Three-photon Rabi model with a Kerr term: can a converged truncation be trusted?

A doublet (σz = ±1, σ₊ = σ₋† = |↑⟩⟨↓|) couples to an untruncated oscillator a. In units of a's quantum,
H = a†a + 1.5σz + 0.002a†²a² + 0.04(a³ + a†³)(σ₊ + σ₋).
Among the states that H connects to |1,↓⟩ (one quantum), the lowest level seems to settle when a few are kept. Is that plateau the sector's ground energy?

Bounds are rounded outwards (lower ones down, upper ones up). Gaps and percentages come from the printed numbers, and the percentage for the plateau is rounded up.

a³σ₊ annihilates |1,↓⟩, and a†³σ₊ and a†³σ₋ alternately generate |1,↓⟩, |4,↑⟩, |7,↓⟩, |10,↑⟩, |13,↓⟩, …. In this chain d(n) = ⟨n|H|n⟩ and β(n) = ⟨n−1|H|n⟩², counting sites from 0.
|6j+1,↓⟩: d(2j) = (6j+1) − 1.5 + 0.002(6j+1)(6j) = 0.072j² + 6.012j − 0.5, β(2j) = 0.0016(6j+1)(6j)(6j−1).
|6j+4,↑⟩: d(2j+1) = (6j+4) + 1.5 + 0.002(6j+4)(6j+3) = 0.072j² + 6.084j + 5.524, β(2j+1) = 0.0016(6j+4)(6j+3)(6j+2).
Thus d = −0.5, 5.524, 5.584, 11.68, 11.812, 17.98, 18.184, 24.424, … and β = 0, 0.0384, 0.336, 1.152, 2.7456, 5.376, 9.3024, 14.784, ….

Cut after sites 1, 2, 3, 4, 6 and 8, the chain gives the upper bounds −0.50636777, −0.50642650, −0.50642743, −0.50642745, −0.50642745 and −0.50642745.

Further along, a flat wave of alternating sign has about this energy:
n | (d(n) + d(n+1))/2 | β(n+1) | β(n+2) | mean d minus both √β
2 | 8.632 | 1.152 | 2.7456 | 5.90
4 | 14.896 | 5.376 | 9.3024 | 9.53
10 | 34.552 | 57.4464 | 74.592 | 18.3
20 | 70.192 | 399.9744 | 459.888 | 28.7
40 | 152.272 | 2977.1904 | 3200.4 | 41.1
100 | 484.912 | 44508.5184 | 45843.696 | 59.8
200 | 1327.312 | 350808.9984 | 356071.056 | 138
400 | 4092.112 | 2785585.9584 | 2806477.776 | 748

For any weight q > 0, a link can lower the energy by at most qψ(n)² + (β/q)ψ(n−1)², by a completed square. So H ≥ diag R, with R(n) = d(n) − q(n) − β(n+1)/q(n+1) and q(0) = 0. The weights q(2j) = 0.002(6j+1)(6j) and q(2j+1) = 0.002(6j+4)(6j+3) give
R(2j) = 0.072j² + 6.012j − 0.5 − 0.002(6j+1)(6j) − 0.8(6j+2) = 1.2j − 2.1,
R(2j+1) = 0.072j² + 6.084j + 5.524 − 0.002(6j+4)(6j+3) − 0.8(6j+5) = 1.2j + 1.5.
So the lowest energy is E ≥ R(0) = −2.1.

Now keep up to 6 sites exact. Beyond site 5, R(n) ≥ R(6) = 1.5 ≥ x = −0.50644, so there the pivots of H − x, eliminated inwards by p(n) = d(n) − x − β(n+1)/p(n+1), are at least q(n). From q(6) = 0.684, rounding down:
p(5): 18.48644 − 9.3024/0.684 → 4.88644
p(4): 12.31844 − 5.376/4.88644 → 11.21825
p(3): 12.18644 − 2.7456/11.21825 → 11.94169
p(2): 6.09044 − 1.152/11.94169 → 5.99397
p(1): 6.03044 − 0.336/5.99397 → 5.97438
p(0): 0.00644 − 0.0384/5.97438 → 0.00001
All are positive, so E ≥ −0.50644. Each row below is a separate certificate, whose pivots keep more digits than the worked ones. With S = d(0) − E ≈ 0.00643:
last site kept | lower (pivots) | upper (chain cut there) | gap/S | time
1 | −0.90 (tail) | −0.50 | 62 | 6 ms
2 | −0.87 | −0.50 | 58 | 6 ms
3 | −0.5064301 | −0.5064274 | 4.2e-4 | 5 ms
4 | −0.50642768 | −0.50642745 | 3.6e-5 | 5 ms
5 | −0.5064274549 | −0.5064274535 | 2.2e-7 | 5 ms
(tail): set by the least R further out.

So the plateau is the lowest level, to within 0.00008% of S. The last trial state peaks on site 0, |1,↓⟩, with ⟨a†a⟩ ≈ 1.00 and ⟨σz⟩ ≈ −0.998 (uncertified). The first bound is short by 24783% of S.